The head of the 1 ← 0 band of ⁹Be¹⁹F⁺

For the ¹Σ⁺ state of ⁹Be¹⁹F⁺, let ρ = r/(1.327 Å) > 0 be the scaled bond length and z = 1 − 1/ρ. At rotational quantum number J, in cm⁻¹,

H_J = 1.566(−d²/dρ² + J(J + 1)/ρ²) + V, V = 321200z² − 185000z³ − 193000z⁴ − 144000z⁵ + 2100000z⁶.

The constant B = 1.566 belongs to the reduced mass 6.1126 u. V was fitted to CCSD(T)/def2-TZVPP energies from 1.11 to 1.70 Å (rms error 5 cm⁻¹ about its unrounded minimum) and made to keep a single well outside that range; the rounded numbers define H_J.

Its eigenvalues are E(v, J), v = 0, 1, …. The R branch has lines R(J) = E(1, J + 1) − E(0, J). Find a J at which they stop rising and turn back, and prove it. All claims are about this model, not about experiment.

Bounds, including derived ones, are rounded outwards (lower ones down, upper ones up). Widths come from the rounded bounds, not all of which are printed.

An uncertified grid solution has rotational constants B₀ = 1.55780 and B₁ = 1.54145. With m = J + 1 the lines are then near 1399.12 + 3.09925m − 0.01635m², highest at J ≈ 93.8. The centrifugal term −4Dm³, with D = 1.566²/321200 = 7.63×10⁻⁶, moves this to 76.8, and the grid's own lines peak at J = 78. A proof needs opposite signs for

R(78) − R(77) = E(1, 79) − E(1, 78) − E(0, 78) + E(0, 77),
R(79) − R(78) = E(1, 80) − E(1, 79) − E(0, 79) + E(0, 78).

Upper bounds alone decide neither. Sharp lower bounds up to v = 1 need a rough one on v = 2. Sturm's theorem gives V ≥ 249000(z + 0.006)² − 42 on z < 1. This Kratzer potential has the exact levels 249000·1.006²·(1 − g/n²) − 42, with g = 249000/1.566 = 159003.831 and n = v + ½ + √(g + (J + ½)²). Hence E(2, 77) ≥ 12092 (n = 408.714329), E(2, 78) ≥ 12317 (n = 408.906301), E(2, 79) ≥ 12544 (n = 409.100641) and E(2, 80) ≥ 12774 (n = 409.297347).

At J = 79, the 2 functions ρ^(446.6 + k) exp(−430ρ), k = 0, 1, have Ritz values θ = 10251.55, 11548.23, rounded up. The residuals (H − θᵢ)φᵢ of the Ritz vectors have the Gram matrix

G ≈ [323.7, −33.56; −33.56, 1157].

The distances to 12544 are d = 2292, 995.8. Lehmann's lower bounds are the eigenvalues of the matrix form of Temple's formula,

θᵢδᵢⱼ − Gᵢⱼ/√(dᵢdⱼ) ≈ [10251.41, 0.02; 0.02, 11547.06],

namely E(0, 79) ≥ 10251.40 and E(1, 79) ≥ 11547.06.

The table's first two rows take their upper bounds from ρ^446.6 to ρ^447.6, times exp(−430ρ), and each later row adds one power at either end. Widths of enclosures are relative to 2B = 3.132, the spacing of lines near the band's origin. Bounds that are not printed are kept to 6 decimals. Lehmann's times leave out optimizing the Kratzer potential and the exponents.

lower bounds | width of E(0, 79) | width of E(1, 79) | R(78) − R(77) | R(79) − R(78) | time
Kratzer | 2070% | 5690% | [−243, 244] | [−243, 244] | 200 ms
Lehmann, 2 functions | 4.8% | 37% | [−1.7, 1.5] | [−1.5, 1.7] | 20 ms
Lehmann, 4 functions | 0.040% | 37% | [−1.2, 1.2] | [−1.2, 1.2] | 30 ms
Lehmann, 6 functions | 0.0012% | 0.017% | [0.0176, 0.0189] | [−0.0273, −0.0261] | 30 ms
Lehmann, 8 functions | 3.2×10⁻⁵% | 0.00093% | [0.018189, 0.018240] | [−0.026756, −0.026686] | 30 ms

Both signs are first decided with 6 functions. The last row gives

J | E(0, J) | E(1, J + 1) | R(J)
77 | [9791.300430, 9791.300431] | [11319.098586, 11319.098606] | [1527.798155, 1527.798176]
78 | [10020.096113, 10020.096114] | [11547.912479, 11547.912508] | [1527.816365, 1527.816395]
79 | [10251.459823, 10251.459824] | [11779.249463, 11779.249502] | [1527.789639, 1527.789679]

So the R branch of ⁹Be¹⁹F⁺ turns back at J = 78, about 129 cm⁻¹ above the band's origin. The rigid estimate 93.8 is 16 lines too late, and the corrected one, 76.8, is 1 line too early.

Gaps and ratios use the printed bounds unless stated. Intermediate decimals and uncertified values are each rounded from full precision.